A particle in a wavy disc with the harmonics 2, 3 and 4

A hard wall follows (1.25ρ cos t, ρ sin t), with ρ = 1 − 0.15 cos 2t + 0.05 cos 3t − 0.05 cos 4t. Bound the lowest eigenvalue λ of the continuum −∇² inside.

Bounds, including those on the sums u and v, are rounded outwards (lower ones down, upper ones up). Percentages come from the printed bounds.

The area is 1.2671875π, so Faber–Krahn gives λ ≥ 4.563. In polar coordinates, these two sums solve −∇²ψ = k²ψ exactly, for k = 2.1 and 2.23:

u = J₀(2.1r) − 0.04 J₁(2.1r) cos θ − 0.04 J₂(2.1r) cos 2θ + 0.26 J₃(2.1r) cos 3θ − J₄(2.1r) cos 4θ
v = J₀(2.23r) + 0.08 J₁(2.23r) cos θ − 0.16 J₂(2.23r) cos 2θ + 0.28 J₃(2.23r) cos 3θ − 0.89 J₄(2.23r) cos 4θ

Along the part of the wall that symmetry doesn't repeat, with each term rounded to three decimals and left out if that gives zero:

t | r, θ | u on the wall | v on the wall
0° | 1.063, 0.0° | 0.093 − 0.022 − 0.016 + 0.044 − 0.050 = 0.049 | 0.019 + 0.042 − 0.068 + 0.054 − 0.055 = −0.008
15° | 1.087, 12.1° | 0.065 − 0.021 − 0.015 + 0.037 − 0.036 = 0.030 | −0.010 + 0.040 − 0.063 + 0.046 − 0.039 = −0.026
30° | 1.133, 24.8° | 0.014 − 0.019 − 0.011 + 0.014 + 0.010 = 0.008 | −0.061 + 0.036 − 0.047 + 0.017 + 0.011 = −0.044
45° | 1.148, 38.7° | −0.004 − 0.016 − 0.004 − 0.023 + 0.059 = 0.012 | −0.078 + 0.030 − 0.016 − 0.028 + 0.064 = −0.028
60° | 1.121, 54.2° | 0.026 − 0.012 + 0.005 − 0.047 + 0.048 = 0.020 | −0.049 + 0.023 + 0.022 − 0.058 + 0.053 = −0.009
75° | 1.090, 71.5° | 0.062 − 0.007 + 0.013 − 0.038 − 0.015 = 0.015 | −0.013 + 0.013 + 0.056 − 0.047 − 0.016 = −0.007
90° | 1.100, 90.0° | 0.050 + 0.017 − 0.056 = 0.011 | −0.025 + 0.070 − 0.062 = −0.017
105° | 1.162, 108.5° | −0.018 + 0.006 + 0.014 + 0.044 − 0.019 = 0.027 | −0.092 − 0.012 + 0.058 + 0.054 − 0.020 = −0.012
120° | 1.228, 125.8° | −0.087 + 0.011 + 0.006 + 0.057 + 0.066 = 0.053 | −0.159 − 0.020 + 0.024 + 0.070 + 0.071 = −0.014
135° | 1.229, 141.3° | −0.087 + 0.015 − 0.004 + 0.026 + 0.074 = 0.024 | −0.160 − 0.027 − 0.017 + 0.032 + 0.080 = −0.092
150° | 1.133, 155.2° | 0.014 + 0.019 − 0.011 − 0.014 + 0.010 = 0.018 | −0.061 − 0.036 − 0.047 − 0.017 + 0.011 = −0.150
165° | 1.000, 167.9° | 0.167 + 0.022 − 0.014 − 0.030 − 0.027 = 0.118 | 0.094 − 0.043 − 0.059 − 0.038 − 0.030 = −0.076
180° | 0.937, 180.0° | 0.242 + 0.023 − 0.014 − 0.032 − 0.032 = 0.187 | 0.172 − 0.046 − 0.060 − 0.040 − 0.035 = −0.009

A fine grid with a bound on the second derivative proves u ≥ 0.0060 and v ≤ −0.0056 on the whole wall. As v(0) = 1, a nodal domain of v lies inside, so λ ≤ 2.23² = 4.9729. If u were negative somewhere inside, that nodal domain would have the level 2.1², and so by Faber–Krahn an area of at least 1.311π. The area 1.2671875π is too small. So u is positive, and by Barta λ ≥ 2.1² = 4.41, which falls short of the first bound. Linear programs for the coefficients, which must leave a margin for the gaps in the grid, give:

highest order | lower | upper | gap/upper | time
0 | 3.75 | 6.59 | 43% | 0.1 s
1 | 4.01 | 5.77 | 31% | 0.4 s
2 | 4.02 | 5.39 | 25% | 0.3 s
4 | 4.46 | 4.92 | 9.3% | 0.3 s
7 | 4.56 | 4.84 | 5.8% | 0.5 s
11 | 4.64 | 4.76 | 2.5% | 0.8 s
17 | 4.676 | 4.724 | 1.0% | 1.2 s

The best lower bound, 4.676, beats Faber–Krahn by 2.5%.